Ising model on the edge-decorated honeycomb lattice, with J₁, J₂ and J₃

The infinite edge-decorated honeycomb lattice has sites (2,0), (0,2) of type A and (3,0), (1,1), (0,3) of type B, repeated with periods (2,2) and (−2,4), with metric R² = x² + xy + y². Each site has a spin σ = ±1, and H = Σ J σᵢσⱼ, counting each pair once, with couplings labelled by symmetry class.

class | R² | example | pairs per site
1 | 1 | (2,0) to (1,1), A–B | 6/5
2 | 3 | (3,0) to (1,1), B–B | 6/5
3 | 4 | (2,0) to (0,2), A–A | 3/5

Bound the ground-state energy per site, E₀, for (J₁, J₂, J₃) = (4, 2, 1), (3, 2, −1), (−4, 1, 1) and (−10, 6, −3).

With spatial averages C = ⟨σᵢσⱼ⟩, the energy per site is E = (6/5)J₁C₁ + (6/5)J₂C₂ + (3/5)J₃C₃. An inequality that holds in every state of a small cluster can be averaged over all the cluster's symmetry images. That makes it a linear constraint on these moments in any configuration, periodic or not. Below, a, b, c, … are the values on a cluster's sites, in order, and brackets give the classes of their pairs. Each step adds a constraint that the last optimum violates, and minimizes E again. The steps were picked from a wider search, with the final certificate known.

For (4, 2, 1), E = (24/5)C₁ + (12/5)C₂ + (3/5)C₃. Term by term, E ≥ −39/5 at the moments (C₁, C₂, C₃) = (−1, −1, −1).
On the triangle a (2,0), b (3,0), c (1,1) [ab, ac in class 1; bc in 2], ⟨(a+b+c)²⟩ = 3 + 4C₁ + 2C₂ ≥ 1, as the sum is odd, so L₁ = 1 + 2C₁ + C₂ ≥ 0. It was −2 at the last optimum; now linear programming gives E ≥ −3 at (−1, 1, −1).
On the straight row a (2,0), b (1,1), c (0,2) [ab, bc in 1; ac in 3], (a+b+c)² ≥ 1 gives L₂ = 1 + 2C₁ + C₃ ≥ 0. It was −2, but (0, −1, −1) still reaches −3.
On (2,−1), (3,0), (1,1) [all pairs in class 2], (a+b+c)² ≥ 1 gives L₃ = 1 + 3C₂ ≥ 0. It was −2; now E ≥ −13/5 at (−1/3, −1/3, −1/3).
The certificate is E + 13/5 = (9/5)L₁ + (3/5)L₂ + (1/5)L₃, in which no term is negative. From above, a search of periodic cells suggests σ = −1 only at (2,0), (4,1), (0,2), (0,3), (1,7), with periods (2,2), (6,−6) (10-site cell). Per cell 8 of 12, 8 of 12 and 4 of 6 pairs are antiparallel, which matches the optimum, so E₀ = −13/5.
Relative to the ordering energy (a uniformly random configuration’s energy minus this one’s), 13/5, the gap went 200%, 15%, 15%, 0, and dropping one constraint reopens it to 92% (L₁), 15% (L₂) or 15% (L₃). For general couplings the multipliers are (3J₁ − 3J₃)/5 on L₁, 3J₃/5 on L₂ and (2J₂ + J₃ − J₁)/5 on L₃. Varying J₃ alone, the proof holds for 0 ≤ J₃ ≤ 4. Below 0 the structure is beaten by σ = +1 on type A and σ = −1 on type B, with moments (−1, 1, 1).

For (3, 2, −1), E = (18/5)C₁ + (12/5)C₂ − (3/5)C₃. With L₁ to L₃, E ≥ −13/5 at (−1/3, −1/3, 1).
The certificate is E + 13/5 = (9/5)L₁ + (1/5)L₃ + (3/5)(1 − C₃). Take σ = −1 only where x + y ≡ 1 mod 2 (5-site cell). Per cell 4 of 6, 4 of 6 and 0 of 3 pairs are antiparallel, which matches the optimum, so E₀ = −13/5.
Relative to the ordering energy, 13/5, dropping one constraint reopens the gap to 92% (L₁) or 15% (L₃). As C₁ = −1/3 + (1/2)L₁ − (1/6)L₃, any configuration within ε of E₀ has −1/3 − (5/6)ε ≤ C₁ ≤ −1/3 + (5/18)ε.

For (−4, 1, 1), E = −(24/5)C₁ + (6/5)C₂ + (3/5)C₃. With L₁ to L₃, E ≥ −29/5 at (1, −1/3, −1).
On the sites of L₁, (b+c−a)² ≥ 1 gives L₄ = 1 − 2C₁ + C₂ ≥ 0. It was −4/3; now E ≥ −21/5 at (1, 1, −1).
On the sites of L₂, (a−b+c)² ≥ 1 gives L₅ = 1 − 2C₁ + C₃ ≥ 0. It was −2; now E ≥ −3 at (1, 1, 1).
The certificate is E + 3 = (6/5)L₄ + (3/5)L₅ + (6/5)(1 − C₁). Take σ = +1 everywhere. Per cell 0 of 6, 0 of 6 and 0 of 3 pairs are antiparallel, which matches the optimum, so E₀ = −3.
Relative to the ordering energy, 3, the gap went 93%, 40%, 0, and dropping one constraint reopens it to 53% (L₄) or 40% (L₅). For general couplings the multipliers are 6J₂/5 on L₄, 3J₃/5 on L₅ and (−6J₁ − 12J₂ − 6J₃)/5 on (1 − C₁). Varying J₃ alone, the proof holds for 0 ≤ J₃ ≤ 2. Above 2 the structure is beaten by σ = −1 only where x + y ≡ 0, 1 mod 4 (10-site cell), with moments (1/3, −1/3, −1/3).

For (−10, 6, −3), E = −12C₁ + (36/5)C₂ − (9/5)C₃. With L₁ to L₅, E ≥ −41/5 at (1/3, −1/3, 1).
The certificate is E + 41/5 = (2/5)L₃ + 6L₄ + (9/5)(1 − C₃). Take σ = −1 only where 2x + y ≡ 0 mod 6 (5-site cell). Per cell 2 of 6, 4 of 6 and 0 of 3 pairs are antiparallel, which matches the optimum, so E₀ = −41/5.
Relative to the ordering energy, 41/5, dropping one constraint reopens the gap to 9.8% (L₃) or 98% (L₄). As C₁ = 1/3 + (1/6)L₃ − (1/2)L₄, any configuration within ε of E₀ has 1/3 − (1/12)ε ≤ C₁ ≤ 1/3 + (5/12)ε.

The searches whose results were kept took 0.01 s, with candidate clusters and inequalities already listed.